Quantum bond vibrations in a C₁₆H₁₂ skeleton with two five-membered rings and one six-membered ring

In a Su–Schrieffer–Heeger model without Coulomb terms, 16 π electrons in all, each of spin ½, move on 16 carbon atoms, bonded along 1–2–3–4–5–6–7–8–9–4, 3–16–15–5, 7–10–11–12–13–14–10. The one-electron matrix h has −t on each of the 18 bonds, and each t is the coordinate of its own untruncated oscillator, with the potential (t − 1)²/κ and the quantum ω. In units of an unstrained bond's hopping, κ = 0.8 and ω = 0.2. Enclose the ground energy E, counted from the free oscillators' zero-point energy.

Bounds are rounded outwards (lower ones down, upper ones up), and both terms of a bond's energy are rounded so as to lower it. The tables' gaps come from the printed numbers.

At t = 1, det(x + h) = (x² + x − 1)(x¹⁴ − x¹³ − 16x¹² + 15x¹¹ + 97x¹⁰ − 86x⁹ − 280x⁸ + 238x⁷ + 397x⁶ − 329x⁵ − 254x⁴ + 215x³ + 48x² − 53x + 7). The occupied Hückel levels are −2.440, −2.162, −1.666, −1.338, −1.115, −0.754, −0.618, −0.486, which before rounding give −21.157. A Lewis structure that doubles 1–2, 3–4, 5–6, 7–10, 8–9, 11–12, 13–14, 15–16, at t = 1.8, gives E ≤ −8·2.8 = −22.4.

At any geometry the electrons' energy is at least −tr|X|, with X = h − μ, and tr|X| ≤ tr(A + XA⁻¹X)/2 for every matrix A > 0. That is quadratic in the t's, so H lies above a set of softened harmonic oscillators. For μ = 0 and a diagonal A, each atom adds −A/2. A bond gains −ct², with c the mean of 1/A on its two atoms, and its ground energy is −c/(1 − κc) + (ω/2)(√(1 − κc) − 1).
A = 2.3, as in McClelland's bound, gives E ≥ −16·1.15 − 18(0.6667 + 0.0193) = −30.748. Better, take A = 1.7 on the one atom with one bond, 2.2 on the ten atoms with two bonds and 2.6 on the five atoms with three bonds:
one bond of type 1–2: c = 195/374, 1 − κc = 109/187, energy −0.8945 − 0.0237
five bonds of type 2–2: c = 5/11, 1 − κc = 7/11, energy −0.7143 − 0.0203
nine bonds of type 2–3: c = 60/143, 1 − κc = 95/143, energy −0.6316 − 0.0185
three bonds of type 3–3: c = 5/13, 1 − κc = 9/13, energy −0.5556 − 0.0168
So E ≥ −(1·1.7 + 10·2.2 + 5·2.6)/2 − 1·0.9182 − 5·0.7346 − 9·0.6501 − 3·0.5724 = −30.5093.

From above, relaxing the bonds to t = 1 + κp, with p the bond order, moves the levels to −3.51, −3.14, −2.47, −2.04, −1.66, −1.26, −1.07, −0.71, at an elastic cost of 5.317. From the unrounded levels, that determinant gives E ≤ −26.377, and mixing in states with one phonon and one electron–hole pair gives E ≤ −26.513 (30 ms). The unrounded levels' HOMO–LUMO gap goes from 0.308 to 0.566. The tables give upper minus lower bound relative to the upper bound's gain over Hückel, here 5.356. The choice A = |X|, with μ at the Fermi level, makes the inequality exact at one geometry. At the relaxed one its diagonal is 1.53, 2.09, 2.06, 2.20, 2.26, 1.89, 2.25, 1.95, 1.97, 2.12, 1.88, 1.89, 1.89, 1.88, 1.85, 1.96. The first two rows are worked above, and the last bound is a separate certificate with a full matrix A.
A | E ≥ | gap
a number | −30.748 | 79%
by number of bonds | −30.5093 | 75%
|X| with every t ≈ 1.47 | no bound: the oscillators are unstable | undefined
|X| at the relaxed geometry | no bound: the oscillators are unstable | undefined
optimized (20 ms) | −27.167 | 12%

The optimized A leaves frequencies of 0.38 to 0.82 times ω. Against the determinant it loses 0.790, 16% of that in the potential's minimum and 84% in zero-point energy, while the phonon admixture gains 0.136. Uncertified:
bonds | Hückel p | relaxed t | mean t in the lower bound
1–2 | 0.80 | 1.70 | 1.69
2–3 | 0.53 | 1.36 | 1.36
3–4 | 0.45 | 1.47 | 1.37
3–16 | 0.50 | 1.32 | 1.39
4–5 | 0.52 | 1.37 | 1.39
4–9 | 0.60 | 1.42 | 1.45
5–6 | 0.68 | 1.61 | 1.53
5–15 | 0.39 | 1.24 | 1.31
6–7 | 0.51 | 1.36 | 1.43
7–8 | 0.61 | 1.44 | 1.44
7–10 | 0.47 | 1.45 | 1.37
8–9 | 0.67 | 1.60 | 1.56
10–11, 10–14 | 0.55 | 1.39 | 1.40
11–12, 13–14 | 0.70 | 1.62 | 1.57
12–13 | 0.58 | 1.39 | 1.41
15–16 | 0.78 | 1.69 | 1.61

one change | range of relaxed t | E ≥, relaxed A | E ≥, optimized A | E ≤ | gap
ω = 0.03 | as above | unstable | −26.538 | −26.400 | 2.6%
ω = 0.3 | as above | unstable | −27.485 | −26.570 | 17%
ω = 0.5 | as above | unstable | −28.063 | −26.668 | 25%
ω = 1 | as above | unstable | −29.326 | −26.860 | 43%
κ = 0.1 | 1.04 to 1.08 | −21.946 | −21.937 | −21.826 | 17%
κ = 0.2 | 1.07 to 1.16 | −22.730 | −22.702 | −22.495 | 15%
κ = 0.3 | 1.11 to 1.25 | −23.514 | −23.458 | −23.164 | 15%
κ = 1.2 | 1.36 to 2.10 | unstable | −30.110 | −29.244 | 11%
κ = 1.5 | 1.44 to 2.41 | unstable | −32.324 | −31.342 | 9.6%